Consistent marginals for the spin-½ Heisenberg cross-coupled ladder

Each cell n ∈ ℤ has spins aₙ and bₙ of length ½ (ħ = 1), and

H = Σₙ [aₙ·aₙ₊₁ + bₙ·bₙ₊₁ + 1.5 aₙ·bₙ − 0.5 (aₙ·bₙ₊₁ + bₙ·aₙ₊₁)].

Bound the ground-state energy per cell, e, by requiring a cluster's density matrix to look translation invariant.

Gaps and percentages come from the printed, rounded numbers, unless stated otherwise.

On the consecutive sites a₁, b₁, a₂, b₂, a₃, b₃, a₄ (written a₁…a₄), sharing each term equally among its copies gives

K = (1/3) (a₁·a₂ + a₂·a₃ + a₃·a₄) + (1/2) (b₁·b₂ + b₂·b₃ + a₁·b₁ + a₂·b₂ + a₃·b₃) − (1/4) (a₁·b₂ + a₂·b₃) − (1/6) (b₁·a₂ + b₂·a₃ + b₃·a₄),

whose translates add up to H. The sectors of K begin at −1.7133 for total spin ½ (14 multiplets), −1.272 for 3/2 (14), −0.507 for 5/2 (6) and 0.625 for 7/2 (1). So e ≥ −1.7133 (bounds are verified and rounded outwards). Averaged over translations, the true state has the same reduced density matrix (marginal) on a₁…a₃ and a₂…a₄, and minimizing ⟨K⟩ under that condition raises the bound to −1.6643. To see what matters, each row below requires one more operator to have the same mean on all its copies in the cluster. Each was picked for its gain and simplicity, from up to 13 tried at that step.

operator | copies' means in the previous optimal density matrix | e ≥ | part of the full gain so far | lost if only this row is dropped (from unrounded values)
aₙ·bₙ | −0.57, −0.45, −0.49 | −1.6857 | 56% | 81%
aₙ·aₙ₊₁ | −0.41, −0.28, −0.40 | −1.6747 | 79% | 13%
aₙ·aₙ₊₂ | 0.214, 0.187 | −1.6658 | 97% | 16%
bₙ·aₙ₊₁ | 0.228, 0.224, 0.229 | −1.6653 | 98% | 3%
aₙ·bₙ₊₁ | 0.229, 0.233 | −1.6644 | 99.8% | 2%

The multipliers of these conditions add terms that cancel between translates. Rounded, they give the certificate

K′ = 0.4 a₁·a₂ + 0.5 a₂·a₃ + 0.1 a₃·a₄ + 0.5 b₁·b₂ + 0.5 b₂·b₃ + 1.4 a₂·b₂ + 0.1 a₃·b₃ − 0.5 a₁·b₂ − 0.2 b₁·a₂ − 0.45 b₂·a₃ + 0.15 b₃·a₄ + 0.55 a₁·a₃ − 0.55 a₂·a₄.

The sectors of K′ begin at −1.66498 for total spin ½, −1.66501 for 3/2, −1.046 for 5/2 and 0.625 for 7/2. So e ≥ −1.6651. The last row's −1.6644 uses the multipliers before rounding, and the full −1.6643 uses all the conditions, in separate certificates.

Matrix-product states of bond dimension χ give e ≤ −1.414 (χ = 2), −1.584 (χ = 4), −1.616 (χ = 8) and −1.617 (χ = 16 to 32). The best product state found has −1.125, so the correlation energy is about 0.492. The table's three lower bounds impose no condition, equal means for the terms of H, and equal marginals. The gap from the third to −1.617 is given relative to the correlation energy.

best cluster tried of each length | states | no condition | terms of H | marginals | gap | time
a₁…a₃ | 32 | −1.808 | −1.755 | −1.755 | 28% | 0.04 s
b₁…a₄ | 64 | −1.6851 | −1.681 | −1.681 | 13% | 0.04 s
a₁…a₄ | 128 | −1.7133 | −1.673 | −1.6643 | 9.6% | 0.07 s
a₁…b₄ | 256 | −1.741 | −1.6643 | −1.6643 | 9.6% | 0.1 s
a₁…a₅ | 512 | −1.6851 | −1.643 | −1.640 | 4.7% | 0.2 s
b₁…a₆ | 1024 | −1.646 | −1.634 | −1.630 | 2.6% | 0.6 s
a₁…a₆ | 2048 | −1.670 | −1.631 | −1.629 | 2.4% | 5 s

Hence −1.629 ≤ e ≤ −1.617. The lower bound comes from the marginals on a₁…a₆, by a separate certificate that is not printed. On a₁…a₆, operators outside H close 14% of the gap left at −1.631.

uncertified mean | optimum on 7 spins | on 11 | trial state
aₙ·aₙ₊₁ | −0.344 | −0.320 | −0.307
bₙ·bₙ₊₁ | −0.344 | −0.320 | −0.307
aₙ·bₙ | −0.499 | −0.516 | −0.529
aₙ·bₙ₊₁ | 0.228 | 0.216 | 0.209
bₙ·aₙ₊₁ | 0.228 | 0.216 | 0.209
aₙ·aₙ₊₂ | 0.204 | 0.156 | 0.128

The optimum has entropy 1.00 bits on a₁…a₄ but 1.62 on a₁…a₃, a drop that no translation-invariant state can have. On a₁…a₆ the drop is 0.65 bits.

With coefficient g on O = aₙ·bₙ₊₁ + bₙ·aₙ₊₁, equal marginals within a₁…a₅ and freshly optimized trial states with χ ≤ 16 give:

g | e ≥ | e ≤ | product state | gap | ⟨O⟩ at the optimum | in the trial state
−0.25 | −1.532 | −1.514 | −1.000 | 3.5% | 0.429 | 0.405
−0.5 | −1.640 | −1.617 | −1.125 | 4.7% | 0.441 | 0.417
−0.75 | −1.752 | −1.722 | −1.250 | 6.4% | 0.451 | 0.426
−1 | −1.866 | −1.830 | −1.375 | 7.9% | 0.458 | 0.434
−1.5 | −2.097 | −2.050 | −1.625 | 11% | 0.469 | 0.446